Bounds on LiHe₃⁷⁺ (line, R = 1 bohr) carried over from other molecules

Two electrons move in the continuum around fixed nuclei: He(1), Li, He(2) and He(3) lie on a line in that order, with spacing R, where R = 1. In atomic units Ĥ = h₁ + h₂ + 1/r₁₂, with h = −∇²/2 − 2/r_He(1) − 3/r_Li − 2/r_He(2) − 2/r_He(3). Energies omit the nuclear repulsion, 4/1 + 2·6/1 + 4/2 + 6/2 + 4/3 ≈ 22.333. The point group is C∞v, of whose rotations about the z axis only multiples of 45° are used to sort the states. How well do certified results for other charges and sizes bound the energy E of its lowest singlet and triplet, with no new integral?

Bounds are rounded outwards (lower ones down, upper ones up), with L/κ and its weighted sum rounded down and the cost of missing charge up. Percentages come from the printed numbers.

Let another molecule have the certified lower bound L, and fit on some of these centres when enlarged κ times. Scaling gives κT − ΣZ/r + 1/r₁₂ ≥ L/κ with its charges Z, where T is the kinetic energy. From a library of solved molecules of comparable charge and size, a linear program picks some, with weights w that use no more repulsion than Ĥ has (Σw ≤ 1), and leave a share t = 1 − Σwκ ≥ 0 of T. If charges totalling z are missing once w is rounded down, they and tT are bounded like a hydrogenic atom, which costs z²/t for singlets and 5z²/(8t) for triplets. Then E is at least Σ wL/κ less that cost. Each row names a molecule, its charges and the centres that it is put on, and κ is the first two centres' distance here over that in the molecule (rounded up if irrational).

singlets of diatomics | L | κ | Z at He(1) | Z at Li | Z at He(2) | Z at He(3) | L/κ | w
Li₂⁴⁺ (3, 3) on He(1), He(2) | −10.670 | 2/3 = 2/3 | 3 | 0 | 3 | 0 | −16.005 | 7/18
Be₂⁶⁺ (4, 4) on Li, He(2) | −23.854 | 1/1 = 1 | 0 | 4 | 4 | 0 | −23.854 | 1/9
B₂⁸⁺ (5, 5) on He(1), Li | −34.558 | 1/1 = 1 | 5 | 5 | 0 | 0 | −34.558 | 0.1
B₂⁸⁺ (5, 5) on Li, He(2) | −34.558 | 1/1 = 1 | 0 | 5 | 5 | 0 | −34.558 | 0.01
C₂¹⁰⁺ (6, 6) on He(1), He(2) | −43.354 | 2/1.5 = 4/3 | 6 | 0 | 6 | 0 | −32.516 | 1/18
C₂¹⁰⁺ (6, 6) on Li, He(3) | −43.354 | 2/1.5 = 4/3 | 0 | 6 | 0 | 6 | −32.516 | 1/3
weighted sum |  | 899/900 | 2 | 539/180 | 359/180 | 2 | −25.3212 | 899/900

With z = 1/180 + 1/180 and t = 1/900, E ≥ −25.3212 − 0.1112 = −25.4324.

singlets of up to three centres | L | κ | Z at He(1) | Z at Li | Z at He(2) | Z at He(3) | L/κ | w
Li₂He⁶⁺ (2, 3, 3) on He(1), Li, He(3) | −14.513 | 1/1 = 1 | 2 | 3 | 0 | 3 | −14.513 | 0.261
Li₂He⁶⁺ (3, 2, 3) on He(1), Li, He(3) | −13.951 | 1/1 = 1 | 3 | 2 | 0 | 3 | −13.951 | 0.073
He₃⁴⁺ (2, 2, 2) on He(1), Li, He(2) | −7.305 | 1/2 = 0.5 | 2 | 2 | 2 | 0 | −14.610 | 0.174
Li₃⁷⁺ (3, 3, 3) on He(1), Li, He(2) | −15.872 | 1/1.5 = 2/3 | 3 | 3 | 3 | 0 | −23.808 | 0.06
Be₂Li⁹⁺ (4, 3, 4) on He(1), Li, He(2) | −29.642 | 1/0.8 = 1.25 | 4 | 3 | 4 | 0 | −23.714 | 0.181
Be₂Li⁹⁺ (4, 3, 4) on Li, He(2), He(3) | −29.642 | 1/0.8 = 1.25 | 0 | 4 | 3 | 4 | −23.714 | 0.248
weighted sum |  | 0.99725 | 1.993 | 2.992 | 1.996 | 1.994 | −18.9503 | 0.997

With z = 0.007 + 0.008 + 0.004 + 0.006 and t = 0.00275, E ≥ −18.9503 − 0.2273 = −19.1776.

singlets of up to four centres | L | κ | Z at He(1) | Z at Li | Z at He(2) | Z at He(3) | L/κ | w
BeLiHe⁷⁺ (3, 4, 2) on He(2), Li, He(1) | −26.506 | 1/0.8 = 1.25 | 2 | 4 | 3 | 0 | −21.205 | 3/17
HeH₃³⁺ (1, 2, 1, 1) on He(1), Li, He(2), He(3) | −6.280 | 1/1.5 = 2/3 | 1 | 2 | 1 | 1 | −9.420 | 3/17
LiHe₂H⁶⁺ (2, 3, 2, 1) on He(1), Li, He(2), He(3) | −18.634 | 1/0.8 = 1.25 | 2 | 3 | 2 | 1 | −14.908 | 1/17
Li₂He₂⁸⁺ (3, 2, 3, 2) on He(3), He(2), Li, He(1) | −18.963 | 1/1 = 1 | 2 | 3 | 2 | 3 | −18.963 | 7/17
Li₃He⁹⁺ (3, 3, 2, 3) on He(1), Li, He(2), He(3) | −20.926 | 1/1 = 1 | 3 | 3 | 2 | 3 | −20.926 | 3/17
weighted sum |  | 1 | 2 | 3 | 2 | 2 | −17.7825 | 1

No charge is missing, so E ≥ −17.7825. From above, the library's best singlet trial function for this shape, that of HeH₃³⁺ (1, 2, 1, 1) on He(1), Li, He(2), He(3), with κ = 2/3, has T ≤ 3.032, 1/r₁₂ ≤ 0.943 and Σ1/r ≥ 1.306 at He(1), 3.349 at Li, 1.515 at He(2) and 0.732 at He(3), so E ≤ 3.032/(2/3)² + (0.943 − 2·1.306 − 3·3.349 − 2·1.515 − 2·0.732)/(2/3) ≤ −17.493.

triplets of diatomics | L | κ | Z at He(1) | Z at Li | Z at He(2) | Z at He(3) | L/κ | w
BeLi⁵⁺ (4, 3) on Li, He(3) | −14.909 | 2/2.5 = 0.8 | 0 | 4 | 0 | 3 | −18.637 | 0.489
BLi⁶⁺ (5, 3) on Li, He(3) | −19.815 | 2/2.5 = 0.8 | 0 | 5 | 0 | 3 | −24.769 | 0.148
C₂¹⁰⁺ (6, 6) on He(1), Li | −49.728 | 1/0.8 = 1.25 | 6 | 6 | 0 | 0 | −39.783 | 0.014
C₂¹⁰⁺ (6, 6) on Li, He(2) | −49.728 | 1/0.8 = 1.25 | 0 | 6 | 6 | 0 | −39.783 | 0.014
C₂¹⁰⁺ (6, 6) on He(1), He(2) | −43.352 | 2/1.5 = 4/3 | 6 | 0 | 6 | 0 | −32.514 | 0.319
FC¹³⁺ (9, 6) on Li, He(3) | −72.637 | 2/1 = 2 | 0 | 9 | 0 | 6 | −36.319 | 0.014
weighted sum |  | 14969/15000 | 1.998 | 2.99 | 1.998 | 1.995 | −24.7737 | 0.998

With z = 0.002 + 0.01 + 0.002 + 0.005 and t = 31/15000, E ≥ −24.7737 − 0.1092 = −24.8829.

triplets of up to three centres | L | κ | Z at He(1) | Z at Li | Z at He(2) | Z at He(3) | L/κ | w
He₃⁴⁺ (2, 2, 2) on He(1), Li, He(3) | −7.676 | 1/1.25 = 0.8 | 2 | 2 | 0 | 2 | −9.595 | 0.277
Li₂He⁶⁺ (2, 3, 3) on He(1), Li, He(3) | −14.277 | 1/1 = 1 | 2 | 3 | 0 | 3 | −14.277 | 0.111
Li₂He⁶⁺ (3, 2, 3) on He(1), Li, He(3) | −13.885 | 1/1 = 1 | 3 | 2 | 0 | 3 | −13.885 | 0.055
He₃⁴⁺ (2, 2, 2) on He(1), Li, He(2) | −7.153 | 1/2 = 0.5 | 2 | 2 | 2 | 0 | −14.306 | 0.111
Be₃¹⁰⁺ (4, 4, 4) on He(1), Li, He(2) | −32.951 | 1/0.8 = 1.25 | 4 | 4 | 4 | 0 | −26.361 | 0.208
Be₃¹⁰⁺ (4, 4, 4) on Li, He(2), He(3) | −32.951 | 1/0.8 = 1.25 | 0 | 4 | 4 | 4 | −26.361 | 0.236
weighted sum |  | 0.9981 | 1.995 | 2.995 | 1.998 | 1.996 | −18.2985 | 0.998

With z = 0.005 + 0.005 + 0.002 + 0.004 and t = 0.0019, E ≥ −18.2985 − 0.0843 = −18.3828.

triplets of up to four centres | L | κ | Z at He(1) | Z at Li | Z at He(2) | Z at He(3) | L/κ | w
BHeH⁶⁺ (5, 2, 1) on Li, He(2), He(3) | −24.286 | 1/0.6 = 5/3 | 0 | 5 | 2 | 1 | −14.572 | 0.06
HeH₃³⁺ (1, 2, 1, 1) on He(1), Li, He(2), He(3) | −5.637 | 1/1.5 = 2/3 | 1 | 2 | 1 | 1 | −8.456 | 7/51
LiHe₂H⁶⁺ (2, 2, 3, 1) on He(3), He(2), Li, He(1) | −13.191 | 1/1.25 = 0.8 | 1 | 3 | 2 | 2 | −16.489 | 4/51
LiHe₂H⁶⁺ (2, 3, 1, 2) on He(1), Li, He(2), He(3) | −12.168 | 1/1.25 = 0.8 | 2 | 3 | 1 | 2 | −15.210 | 11/51
LiHe₂H⁶⁺ (2, 3, 2, 1) on He(1), Li, He(2), He(3) | −13.171 | 1/1.25 = 0.8 | 2 | 3 | 2 | 1 | −16.464 | 5/34
Li₄¹⁰⁺ (3, 3, 3, 3) on He(1), Li, He(2), He(3) | −26.486 | 1/0.8 = 1.25 | 3 | 3 | 3 | 3 | −21.189 | 6/17
weighted sum |  | 754/765 | 2 | 754/255 | 2528/1275 | 2539/1275 | −16.5085 | 1264/1275

With z = 11/255 + 22/1275 + 11/1275 and t = 11/765, E ≥ −16.5085 − 0.2071 = −16.7156. From above, the library's best triplet trial function for this shape, that of HeH₃³⁺ (1, 2, 1, 1) on He(1), Li, He(2), He(3), with κ = 2/3, has T ≤ 2.984, 1/r₁₂ ≤ 0.483 and Σ1/r ≥ 1.102 at He(1), 2.524 at Li, 1.791 at He(2) and 1.159 at He(3), so E ≤ 2.984/(2/3)² + (0.483 − 2·1.102 − 3·2.524 − 2·1.791 − 2·1.159)/(2/3) ≤ −16.075.

Solving this system directly shows the losses. In brackets is each bound's distance from the direct upper bound, relative to the ionization energy (the ion's ground energy, from a separate trial function, less this level's upper bound: −9.601 + 17.576 = 7.975 for ¹Σ⁺, −9.601 + 16.203 = 6.602 for ³Σ⁺):

spin | direct enclosure | direct, without electron repulsion | carried lower bounds | carried upper bound
singlet | [−17.576612, −17.576348] | −19.210 (20%) | −25.4324 (99%), −19.1776 (20%), −17.7825 (2.6%) | −17.493 (1.0%)
triplet | [−16.203592, −16.203070] | −17.000 (12%) | −24.8829 (131%), −18.3828 (33%), −16.7156 (7.8%) | −16.075 (1.9%)

The carried bounds alone put the triplet at least 0.7774 above the singlet.